Barta bounds for the even (0,0) level of charges 2 and −1 in a plane at R = 0.8

An electron in ℝ² has H = −½Δ − 2/r_A + 1/r_B in atomic units, with A and B fixed 0.8 apart. With ξ = (r_A+r_B)/0.8 and η = (r_B−r_A)/0.8, the even (0,0) state is f(ξ)g(η), where f has no node and g has no node. We enclose its energy E without any integral.

Bounds are rounded outwards (lower ones down, upper ones up). Gaps come from the printed bounds.

For E = −(25/8)p², 2r_Ar_B(H−E) acts on fg as the sum of
X = −(ξ²−1)∂² − ξ∂ + p²(ξ²−1) − 0.8ξ and Y = −(1−η²)∂² + η∂ + p²(1−η²) − 2.4η.
X's lowest eigenvalue α and Y's lowest β grow with p and cancel at this level, so α + β ≥ 0 at some p proves E ≥ −(25/8)p². By Barta's inequality they lie within the ranges of Xf/f and Yg/g for positive trial functions.

From below, take p = 1.47, t = (ξ−1)/(ξ+1) in [0,1), and f = (ξ+1)^(−0.227) e^(−1.47ξ)h(t). Then Xf/f has the term (2.94×0.273 − 0.8)ξ ≥ 0.00262, and the rest is 0.7809 − 0.1650t − [t(1−t)²h″ + (0.5 − 8.334t + 1.954t²)h′]/h. Put h = exp(∫v dt) with v = 0.026. That makes the rest
0.7679 + 0.0510t − 0.0495t² − 0.0007t³,
whose turning and end values are 0.7679 at t = 0, 0.7809 at 0.51 and 0.7687 at 1. Adding the ξ term's 0.00262, α ≥ 0.770.
Put g = exp(∫v dη) with v = 1.759 − 0.179η + 0.052η². Then Yg/g = 2.1609 − 2.4η − 2.1609η² − (1−η²)(2.9151 − 0.5257η + 0.2150η² − 0.0186η³ + 0.0027η⁴) + η(1.759 − 0.179η + 0.052η²)
= −0.7542 − 0.1153η + 0.3602η² − 0.4551η³ + 0.2123η⁴ − 0.0186η⁵ + 0.0027η⁶,
whose turning and end values are 0.4100 at η = −1, −0.7670 at 0.30, −0.7658 at 0.57, −0.7683 at 0.94 and −0.7680 at 1. So β ≥ −0.769, α + β ≥ 0.001, and E ≥ −(25/8)(1.47)² ≥ −6.753. Here and below, coefficients are shown rounded, but each step and value uses the exact ones.

From above, take p = 1.44, and f = (ξ+1)^(−0.23) e^(−1.44ξ)h(t). Then Xf/f has the term (2.88×0.27 − 0.8)ξ ≤ −0.0224, and the rest is 0.777 − 0.168t − [t(1−t)²h″ + (0.5 − 8.22t + 1.96t²)h′]/h. Put h = exp(∫v dt) with v = 0.02. That makes the rest
0.767 − 0.004t − 0.038t² − 0.0004t³,
which runs from 0.767 at t = 0 to 0.725 at 1. Adding the ξ term's −0.0224, α ≤ 0.75.
Put g = exp(∫v dη) with v = 2.06 − 0.76η + 0.34η². Then Yg/g = 2.074 − 2.4η − 2.074η² − (1−η²)(3.484 − 2.451η + 1.978η² − 0.517η³ + 0.116η⁴) + η(2.06 − 0.76η + 0.34η²)
= −1.41 + 2.111η − 1.328η² − 1.594η³ + 1.863η⁴ − 0.517η⁵ + 0.116η⁶,
whose turning and end values are −0.760 at η = −1, −2.524 at −0.60, −0.755 at 0.67, −0.770 at 0.91 and −0.760 at 1. So β ≤ −0.75, α + β ≤ 0, and E ≤ −(25/8)(1.44)² ≤ −6.48.

At p = 1.47, α's floor 0.770 becomes 0.61 without the coefficient 0.026. At p = 1.47, β's floor −0.769 becomes −2.53 without the coefficient 1.759, −1.10 without the coefficient −0.179 and −0.82 without the coefficient 0.052.

Tuning p and the polynomials in the two exponents, of the listed degrees in t and η, gives these bounds on E. It starts from a fit to the finite-difference results below. The slack is how far the floors lie under α and β at the true p.
degrees | lower | upper | gap/(−E) | slack under α, β | time
0, 0 | −35.1 | none | – | 0.2, 2 | 3 ms
0, 1 | −7.73 | −1.97 | 86% | 0.2, 0.03 | 30 ms
1, 2 | −6.77 | −5.94 | 12% | 0.003, 0.007 | 50 ms
1, 3 | −6.74 | −6.56 | 2.7% | 0.003, 0.003 | 50 ms
2, 4 | −6.719 | −6.676 | 0.64% | 8×10⁻⁵, 0.001 | 70 ms
3, 6 | −6.7139 | −6.7083 | 0.083% | 3×10⁻⁶, 0.0003 | 90 ms
4, 8 | −6.7129 | −6.7116 | 0.019% | <10⁻⁶, 0.0001 | 0.2 s

Finite differences, uncertified, give E ≈ −6.71227 and α = −β ≈ 0.7688. At degree 3, the best Yg/g touches its floor at 0.28 (weight 0.14) and 0.92 (weight 0.86), the weights being the Lagrange multipliers of the search for the highest floor. As a distribution these have ⟨η⟩ = 0.83 and ⟨η²⟩ = 0.74, against the true 0.84 and 0.75.